An electron in a layer with an electric field and a Neumann wall: Temple and Lehmann bounds

In effective atomic units, H = −½ d²/dz² + 0.02z acts in the 1D continuum region 0 < z < 10, with ∂ψ/∂z = 0 at z = 0 and ψ = 0 at z = 10. The electric force is 0.02, towards the left wall. Enclose E, the lowest level.

Bounds, including intermediate ones, are rounded outwards (lower ones down, upper ones up). Gaps and percentages come from the printed numbers.

If E < ρ ≤ E₂, the second level, then (H − E)(H − ρ) ≥ 0. That gives Temple's E ≥ ⟨H⟩ − variance/(ρ − ⟨H⟩) whenever ⟨H⟩ < ρ. Since 0.02z ≥ 0, and the second level without it is at least 0.111, E₂ ≥ 0.1110. Rounding down, take ρ = 0.11.

Put z = 10x and write ψ = f(x). On 0 < x < 1,
  Hf = [−f″ + 40x f]/200.
The measure is dx, and f needs f′(0) = 0 and f(1) = 0. The first three basis functions are
  f₁ = 1 − x²,  Hf₁ = 1/100 + (1/5)x − (1/5)x³
  f₂ = x² − x³,  Hf₂ = −1/100 + (3/100)x + (1/5)x³ − (1/5)x⁴
  f₃ = x³ − x⁴,  Hf₃ = −(3/100)x + (3/50)x² + (1/5)x⁴ − (1/5)x⁵
i, j | ⟨fᵢ, fⱼ⟩ | ⟨fᵢ, Hfⱼ⟩ | ⟨Hfᵢ, Hfⱼ⟩
1, 1 | 8/15 | 1/25 | 871/210000
1, 2 | 1/20 | 17/2800 | 449/420000
2, 2 | 1/105 | 13/7000 | 289/630000
1, 3 | 11/420 | 151/42000 | 899/1260000
2, 3 | 1/168 | 163/126000 | 47/126000
3, 3 | 1/252 | 31/31500 | 2977/8662500

Alone, f₁ has ⟨H⟩ = 3/40 ≈ 0.0750 and variance 0.002152. Subtracting 0.002152/0.035 ≈ 0.0615 gives E ≥ 0.0135.
The 2×2 secular equation 910000ε² − 269640ε + 13203 = 0 has roots 0.061894 and 0.23442 (rounded up), so E ≤ 0.061894. Lehmann's vector, which maximizes the Temple bound, is near
  f = f₁ − 2f₂ = 1 − 3x² + 2x³,
  Hf = 3/100 + (7/50)x − (3/5)x³ + (2/5)x⁴,
with ⟨H⟩ = 81/1300 ≈ 0.06231 and variance 7.118e-4. Subtracting 7.118e-4/0.04769 ≈ 0.01493 gives E ≥ 0.0473.
The 3×3 secular equation ε³ − 0.742955ε² + 0.140472ε − 0.00595927 ≈ 0 has roots 0.059833, 0.21093 and 0.47220 (rounded up), so E ≤ 0.059833. Lehmann's vector is near
  f = 2f₁ − 9f₂ + 6f₃ = 2 − 11x² + 15x³ − 6x⁴,
  Hf = 11/100 − (1/20)x + (9/25)x² − (11/5)x³ + 3x⁴ − (6/5)x⁵,
with ⟨H⟩ = 1551/25900 ≈ 0.059884 and variance 3.979e-5. Subtracting 3.979e-5/0.05012 ≈ 0.000794 gives E ≥ 0.059090.

More polynomials close the gap, which is given relative to Δ = E₂ − E ≈ 0.151:
functions | Ritz upper | Temple with Ritz's vector | Lehmann lower | gap/Δ | seconds
1 | 0.076 | 0.013 | 0.013 | 0.42 | 0.001
2 | 0.062 | 0.043 | 0.048 | 0.093 | 0.002
3 | 0.05984 | 0.05884 | 0.05918 | 0.0044 | 0.003
4 | 0.059794 | 0.059722 | 0.059727 | 4.4e-4 | 0.005
6 | 0.05979115 | 0.05978932 | 0.05979015 | 6.6e-6 | 0.01
8 | 0.0597911234 | 0.0597911126 | 0.0597911177 | 3.8e-8 | 0.01

The lower bound that each floor gives, with three functions (the last is min Hψ/ψ for a polynomial with one node):
floor | ρ | Lehmann
potential's minimum | 0.111 | 0.059194
local energy | 0.21 | 0.059728
At ρ = 0.11, raising the lower bound from 0.05918 to 0.0597911177 closes 93% of the 3-function gap.

Local-energy bounds on the same level with ∂ψ/∂z = −σψ at z = 10:
σ | lower | upper
0 | 0.05933 | 0.05934
0.1 | 0.05941 | 0.05942
1 | 0.05964 | 0.05965
∞ (ψ = 0) | 0.05979 | 0.05980